Certified bond orders and charges of tropone in the Pariser–Parr–Pople model

The molecule is C₇H₆O, with the SMILES O=C1C=CC=CC=C1. Its eight heavy atoms, numbered in that order, have one π orbital each, and the eight bonds are 1–2–…–8 and 2–8. The Hamiltonian is H = −t Σ hᵢⱼ + Σ εᵢnᵢ + U Σ nᵢ↑nᵢ↓ + Σ Vᵢⱼ(nᵢ − 1)(nⱼ − 1), where hᵢⱼ = Σσ (c†ᵢσ cⱼσ + h.c.) hops along a bond. Here t = 2.4 eV and U = 11.13 eV. The site energy εᵢ is −4 eV on oxygen 1, and 0 elsewhere. The geometry is idealized as flat, with bonds of 1.4 Å, regular rings and radial bonds from the rings. The last sum has each pair of atoms once. At r Å apart, Vᵢⱼ is the Mataga–Nishimoto form U/(1 + Ur/14.4) rounded to 0.01 eV, which at the shortest distances gives 5.35 eV at 1.40 Å, 3.93 eV at 2.37 Å and 3.77 eV at 2.523 Å.

Consider the lowest state of this finite lattice model with eight π electrons and total spin S = Sᶻ = 0, or the equal mixture if there are several. We bound its expectation values of 12 local operators X, such as h₁₂, n₁, n₂↑n₂↓ and S₃·S₄. A bond's order is ⟨hᵢⱼ⟩/2.

Bounds are rounded outwards (lower ones down, upper ones up, after a tiny safety margin that can shift even round values). Ratios and percentages come from the printed numbers.

The Hückel levels are −5.805, −4.263, −2.993, −2.240, 1.068, 1.372, 4.325 and 4.537 eV, so eight free electrons close a shell below a gap of 3.308 eV. Atom by atom, the frontier orbitals are (0.49, −0.36, −0.41, −0.03, 0.39, 0.39, −0.03, −0.41) at −2.240 eV and (0, 0, 0.52, −0.23, −0.42, 0.42, 0.23, −0.52) at 1.068 eV. A Lanczos vector of spin 0 over 4900 determinants shows that the lowest singlet has ⟨H⟩ ≤ −19.0641 eV, against −17.2229 eV for the best determinant found, a correlation energy of 1.8412 eV. So that singlet's ⟨X⟩ lies between the least and greatest values over all moments that obey its ceiling on ⟨H⟩, make ⟨A†B⟩ a positive semidefinite matrix, and have ⟨A†Z⟩ = 0 for Z = Σnᵢ − 8 and the total Sᶻ and S⁺. They are also invariant under spin rotations and the symmetry (3↔8, 4↔7, 5↔6). A and B run over 1, cᵢσ, nᵢ, nᵢ↑nᵢ↓, cᵢ↑cᵢ↓ and the spins Sᵢ and the families below, together with adjoints, spin-rotated images and i ↔ j.

level | added | moments | ⟨H⟩ ≥ | room under the ceiling | room/correlation energy | seconds for all X
1 | nᵢ↓cᵢ↑ on the 8 atoms | 164 | −21.3669 | 2.3028 | 125% | 1.2
2 | c†c and cc on all 28 pairs (the D, Q and G conditions); Sᶻᵢcⱼ↑ + S⁻ᵢcⱼ↓ on the 8 bonds | 833 | −19.4294 | 0.3653 | 20% | 26
3 | nᵢcⱼ↑ on the 8 bonds; c†ⱼ↓cᵢ↑cᵢ↓ on the 8 bonds; Sᶻᵢcₖ↑ + S⁻ᵢcₖ↓ on the 9 pairs i, k two bonds apart | 1661 | −19.2715 | 0.2074 | 11% | 80
4 | stationarity conditions, ⟨[H, A†B]⟩ = 0, true of any eigenstate, for A and B of the form cᵢ↑ or nᵢ↓cᵢ↑ | 1703 | −19.2706 | 0.2065 | 11% | 92

Each end of each interval on ⟨X⟩ has its own verified certificate.

X | free electrons | level 1 | level 2 | level 3 | level 4 | symmetry-averaged trial state
h₁₂ | 0.845 | [−0.07, 1.96] | [0.97, 1.70] | [1.117, 1.649] | [1.211, 1.534] | 1.446
h₂₃ | 1.145 | [0.07, 1.39] | [0.52, 1.08] | [0.580, 1.012] | [0.678, 0.921] | 0.781
h₃₄ | 1.370 | [0.29, 1.88] | [1.00, 1.65] | [1.113, 1.600] | [1.173, 1.543] | 1.429
h₄₅ | 1.229 | [0.13, 1.86] | [0.58, 1.36] | [0.661, 1.258] | [0.765, 1.164] | 0.925
h₅₆ | 1.347 | [−0.21, 1.97] | [0.82, 1.70] | [0.967, 1.636] | [1.045, 1.559] | 1.383
h₁₂ − h₂₃ | −0.300 | [−1.32, 1.78] | [−0.06, 1.14] | [0.139, 1.035] | [0.329, 0.822] | 0.665
n₁ | 1.842 | [0.73, 1.99] | [1.12, 1.69] | [1.186, 1.626] | [1.260, 1.538] | 1.407
n₂ | 0.806 | [0.27, 1.51] | [0.59, 1.10] | [0.647, 1.024] | [0.769, 0.918] | 0.820
n₁↑n₁↓ | 0.849 | [−0.01, 0.99] | [0.17, 0.70] | [0.231, 0.636] | [0.275, 0.574] | 0.434
n₂↑n₂↓ | 0.162 | [−0.01, 0.58] | [0.02, 0.26] | [0.046, 0.218] | [0.070, 0.181] | 0.114
S₂·S₃ | −0.123 | [−0.68, 0.68] | [−0.23, 0.00] | [−0.189, −0.023] | [−0.182, −0.028] | −0.088
S₃·S₄ | −0.176 | [−0.69, 0.69] | [−0.49, −0.20] | [−0.460, −0.244] | [−0.445, −0.259] | −0.371

Level 2 proves that the interaction lowers ⟨S₃·S₄⟩ and that atom 1 has a negative π charge. Level 3 proves that bond 1–2 has a higher order than 2–3. Level 4 proves that atom 2 has a positive π charge. No level proves that the interaction lowers ⟨n₂↑n₂↓⟩, as in the trial state. Subtracting level 4's intervals of h₁₂ and h₂₃ would give [0.290, 0.856], 1.15 times as wide as bounding the difference itself. Stationarity narrows the intervals by 7% for S₂·S₃ up to 60% for n₂.

A worse trial state raises the ceiling. At level 3 the interval for h₂₃ then grows like this:

ceiling raised by | room | interval | width/√room
0 | 0.2074 | [0.580, 1.012] | 0.95
0.2 | 0.4074 | [0.481, 1.084] | 0.94
0.6 | 0.8074 | [0.334, 1.176] | 0.94
3 | 3.2074 | [−0.202, 1.388] | 0.89

From the first row to the third, the width goes as the room to the power 0.49, near the ½ expected if the least energy at fixed ⟨X⟩ is quadratic in ⟨X⟩.